Sums of squares for the chain of Heisenberg dimers with Ising links in a field

Each cell n ∈ ℤ has two spins ½, with Pauli matrices (Xₙ, Yₙ, Zₙ) and (X′ₙ, Y′ₙ, Z′ₙ), and

H = Σₙ [XₙX′ₙ + YₙY′ₙ + ZₙZ′ₙ + 2 X′ₙXₙ₊₁ − Zₙ − Z′ₙ].

Bound the ground-state energy per cell, e, by writing H as a constant plus squares.

Bounds are rounded outwards (lower ones down, upper ones up), but values after ≈ are rounded to the nearest. Gaps come from the printed numbers.

Term by term, e ≥ −7. Anticommuting terms do better: (X₁X′₁ − Z₁)² = 2 and (Y₁Y′₁ + 2X′₁X₂ − Z′₁)² = 6, which leaves Z₁Z′₁, so e ≥ −√2 − √6 − 1 ≥ −4.864.

A square A†A has a nonnegative mean, and a Pauli string's lies in [−1, 1]. Write ≃ for equality once summed over translates.
A = 2 − 9iX₂Y′₂ − 6iY₂X′₂ + 3Y₂Y′₂ − 7iX′₁Y′₂ has A†A = 179 − 54Z₂ − 36Z′₂ + 126X′₁X₂ + 12Y₂Y′₂ + 108Z₂Z′₂ ≃ 179 − 54Z₁ − 36Z′₁ + 12Y₁Y′₁ + 108Z₁Z′₁ + 126X′₁X₂.
B = 5 − 7Z′₁ − 7iX₁Y′₁ + 4Y₁Y′₁ + 2X′₁X₂ has B†B = 143 − 56Z₁ − 70Z′₁ + 98X₁X′₁ + 40Y₁Y′₁ + 20X′₁X₂ + 28X₁Z′₁X₂.
C = 8 + 3iX₁Y′₁ + 2iY₁X′₁ + 7X′₁X₂ + 5Y₂Y′₂ has C†C = 151 + 12Z₁Z′₁ + 112X′₁X₂ + 80Y₂Y′₂ − 42X₁Z′₁X₂ ≃ 151 + 80Y₁Y′₁ + 12Z₁Z′₁ + 112X′₁X₂ − 42X₁Z′₁X₂.
The summand of H is then ≃ (1/117) A†A + (1/104) B†B + (1/156) C†C − 3625/936 − (1/52) Z′₁ + (3/52) X₁X′₁ + (1/78) X′₁X₂, so e ≥ −3625/936 − 1/52 − 3/52 − 1/78 = −3709/936 ≈ −3.9626.

Matrix-product states of bond dimension χ give e ≤ −3.696 (χ = 2) and −3.697 (χ = 4 to 32). From its unrounded means, the best has ⟨A†A⟩ = 16.9, ⟨B†B⟩ = 1.3 and ⟨C†C⟩ = 13.4. With their weights these contribute 0.144 + 0.013 + 0.086 = 0.243 to its excess of about 0.266 over −3709/936, and the leftover strings the rest. The best product state found has −3.250, which puts the correlation energy at about 0.447. Gaps to −3.697 below are fractions of that.

A semidefinite program finds the best squares built from all strings, of limited length, in a window of sites (ordered 1, 1′, 2, …), with leftover terms of H bounded by their size:

most factors | most sites spanned | window | strings | e ≥ | gap | time
1 | 1 | 4 | 13 | −5.00001 | 292% | 0.01 s
1 | 1 | 12 | 37 | −5.00001 | 292% | 0.02 s
2 | 2 | 4 | 40 | −3.900 | 45% | 0.01 s
2 | 2 | 10 | 112 | −3.768 | 16% | 0.1 s
2 | 3 | 6 | 100 | −3.777 | 18% | 0.09 s
3 | 3 | 4 | 112 | −3.900 | 45% | 0.05 s
3 | 3 | 6 | 208 | −3.767 | 16% | 0.6 s
2 | 3 | 10 | 184 | −3.750 | 12% | 0.9 s
3 | 4 | 6 | 397 | −3.767 | 16% | 3 s

So −3.750 ≤ e ≤ −3.697. The lower bound comes from the row (2, 3, 10), by a separate certificate that is not printed. The row (2, 2, 10) falls from −3.768 to −3.839 when the squares may not use X′ₙ anywhere, −3.839 without Xₙ, −3.772 without ZₙX′ₙ, −3.772 without XₙZ′ₙ, −3.769 without Yₙ, −3.769 without Y′ₙ, −3.769 without YₙZ′ₙ and −3.769 without ZₙY′ₙ. Other strings, which it uses no more than these, were not tested.

uncertified mean | best row's optimum | trial state
XₙX′ₙ | −0.961 | −0.939
YₙY′ₙ | −0.549 | −0.492
ZₙZ′ₙ | −0.512 | −0.435
X′ₙXₙ₊₁ | −0.736 | −0.747
Zₙ | 0.127 | 0.169
Z′ₙ | 0.127 | 0.169
XₙZ′ₙXₙ₊₁ | 0.195 | 0.224